Barta bounds for the even (2,2) level of charges 2 and 1 in a plane at R = 8

An electron in ℝ² has H = −½Δ − 2/r_A − 1/r_B in atomic units, with A and B fixed 8 apart. With ξ = (r_A+r_B)/8 and η = (r_B−r_A)/8, the even (2,2) state is f(ξ)g(η), where f has 2 nodes and g has 2 nodes. We enclose its energy E without any integral.

Bounds are rounded outwards (lower ones down, upper ones up). Gaps come from the printed bounds.

For E = −(1/32)p², 2r_Ar_B(H−E) acts on fg as the sum of
X = −(ξ²−1)∂² − ξ∂ + p²(ξ²−1) − 24ξ and Y = −(1−η²)∂² + η∂ + p²(1−η²) − 8η.
X's third eigenvalue α and Y's third β grow with p and cancel at this level, so α + β ≥ 0 at some p proves E ≥ −(1/32)p². Barta's inequality, applied between the nodes, keeps them within the ranges of Xf/f and Yg/g for trial functions with the right numbers of nodes. These ratios have poles unless Xf and Yg vanish at the nodes.

From below, take p = 2.6705, t = (ξ−1)/(ξ+1) in [0,1), and f = (ξ+1)^(3.9936) e^(−2.6705ξ)h(t). Then Xf/f has the term (5.341×4.4936 − 24)ξ ≥ 0.0003176, and the rest is −23.3266 − 13.9520t − [t(1−t)²h″ + (0.5 − 4.6948t − 6.4872t²)h′]/h. Put h = (t−0.04051)(t−0.27626)exp(∫v dt) with v ≈ 0.2323 − 0.0344t, which makes Xf vanish at 0.04051 and 0.27626. That makes the rest
−9.2902 − 0.0791t + 0.2179t² − 0.1383t³ + 0.0183t⁴ − 0.0012t⁵,
whose turning and end values are −9.2902 at t = 0, −9.2985 at 0.23 and −9.2725 at 1. Adding the ξ term's 0.0003176, α ≥ −9.299.
Put g = (η−0.2189)(η−0.9287)exp(∫v dη) with v = ℓ + (η−0.2189)(η−0.9287)(−0.3285), where ℓ ≈ 1.3869 + 0.6256η has the least degree that makes Yg vanish at 0.2189 and 0.9287. Then Yg/g = 7.1316 − 8η − 7.1316η² − (1−η²)(2.7452 + 1.9899η + 0.1378η² − 0.6587η³ + 0.1079η⁴) + η(1.3201 + 1.0026η − 0.3285η²) − (−5.0659 − 8.2973η − 3.2563η² + 1.314η³), the last bracket coming from differentiating the factor (η−0.2189)(η−0.9287). That is
9.4523 − 0.3726η − 0.2654η² + 1.0061η³ + 0.0299η⁴ − 0.6587η⁵ + 0.1079η⁶,
whose turning and end values are 9.3499 at η = −1, 9.3046 at −0.89, 9.5151 at −0.29, 9.3071 at 0.55, 9.3258 at 0.85 and 9.2996 at 1. So β ≥ 9.299, α + β ≥ 0, and E ≥ −(1/32)(2.6705)² ≥ −0.22287. Here and below, coefficients are shown rounded, but each step and value uses the exact ones.

From above, take p = 2.662, and f = (ξ+1)^(4.007) e^(−2.662ξ)h(t). Then Xf/f has the term (5.324×4.507 − 24)ξ ≤ −0.004732, and the rest is −23.3368 − 14.0525t − [t(1−t)²h″ + (0.5 − 4.634t − 6.514t²)h′]/h. Put h = (t−0.0409)(t−0.2777)exp(∫v dt) with v ≈ 0.2444 − 0.0654t, which makes Xf vanish at 0.0409 and 0.2777. That makes the rest
−9.4335 + 0.1344t − 0.1501t² − 0.2270t³ + 0.0405t⁴ − 0.0043t⁵,
whose turning and end values are −9.4335 at t = 0, −9.4124 at 0.28 and −9.6400 at 1. Adding the ξ term's −0.004732, α ≤ −9.417.
Put g = (η−0.203)(η−0.929)exp(∫v dη) with v = ℓ + (η−0.203)(η−0.929)(−0.277), where ℓ ≈ 1.3348 + 0.7312η has the least degree that makes Yg vanish at 0.203 and 0.929. Then Yg/g = 7.0862 − 8η − 7.0862η² − (1−η²)(2.6898 + 2.1260η + 0.3809η² − 0.5788η³ + 0.0767η⁴) + η(1.2826 + 1.0448η − 0.277η²) − (−4.7926 − 8.1028η − 3.5519η² + 1.108η³)
= 9.1890 − 0.7406η − 0.1807η² + 1.3198η³ + 0.3042η⁴ − 0.5788η⁵ + 0.0767η⁶,
whose turning and end values are 9.3888 at η = −1, 9.3218 at −0.84, 9.3892 at −0.46, 8.9401 at 0.48 and 9.3896 at 1. So β ≤ 9.390, α + β ≤ −0.027, and E ≤ −(1/32)(2.662)² ≤ −0.22144.

At p = 2.6705, α's floor −9.299 becomes −14.25 with the node 0.04051 at 0.03051, −68.78 with the node 0.04051 at 0.05051, −35.64 with the node 0.27626 at 0.26626 and −10.66 with the node 0.27626 at 0.28626. At p = 2.6705, β's floor 9.299 becomes 8.36 with the node 0.2189 at 0.1689, 8.83 with the node 0.2189 at 0.2689, 1.68 with the node 0.9287 at 0.8787, −60.59 with the node 0.9287 at 0.9787 and 8.57 without the coefficient −0.3285. Without (ξ+1)^(3.9936), Xf/f would fall like −21.3295ξ and give no bound.

Tuning p, the nodes and the polynomials in the two exponents, of the listed degrees in t and η, gives these bounds on E. It starts from a fit to the finite-difference results below. The slack is how far the floors lie under α and β at the true p.
degrees | lower | upper | gap/(−E) | slack under α, β | time
2, 2 | −0.2255 | −0.2208 | 2.1% | 0.003, 0.3 | 0.2 s
2, 3 | −0.22279 | −0.22183 | 0.43% | 0.003, 0.05 | 0.2 s
3, 4 | −0.22262 | −0.22215 | 0.21% | 2×10⁻⁵, 0.03 | 0.2 s
3, 5 | −0.222349 | −0.222310 | 0.018% | 2×10⁻⁵, 0.002 | 0.2 s
4, 6 | −0.222348 | −0.222312 | 0.016% | 3×10⁻⁶, 0.002 | 0.2 s
5, 8 | −0.2223273 | −0.2223257 | 0.00072% | <10⁻⁶, 8×10⁻⁵ | 0.3 s
6, 10 | −0.222326520 | −0.222326448 | 3.2×10⁻⁵% | <10⁻⁶, 3×10⁻⁶ | 0.3 s

Finite differences, uncertified, give E ≈ −0.222326 and α = −β ≈ −9.346, with f vanishing at t ≈ 0.041 and 0.277 and g vanishing at η ≈ 0.222 and 0.929.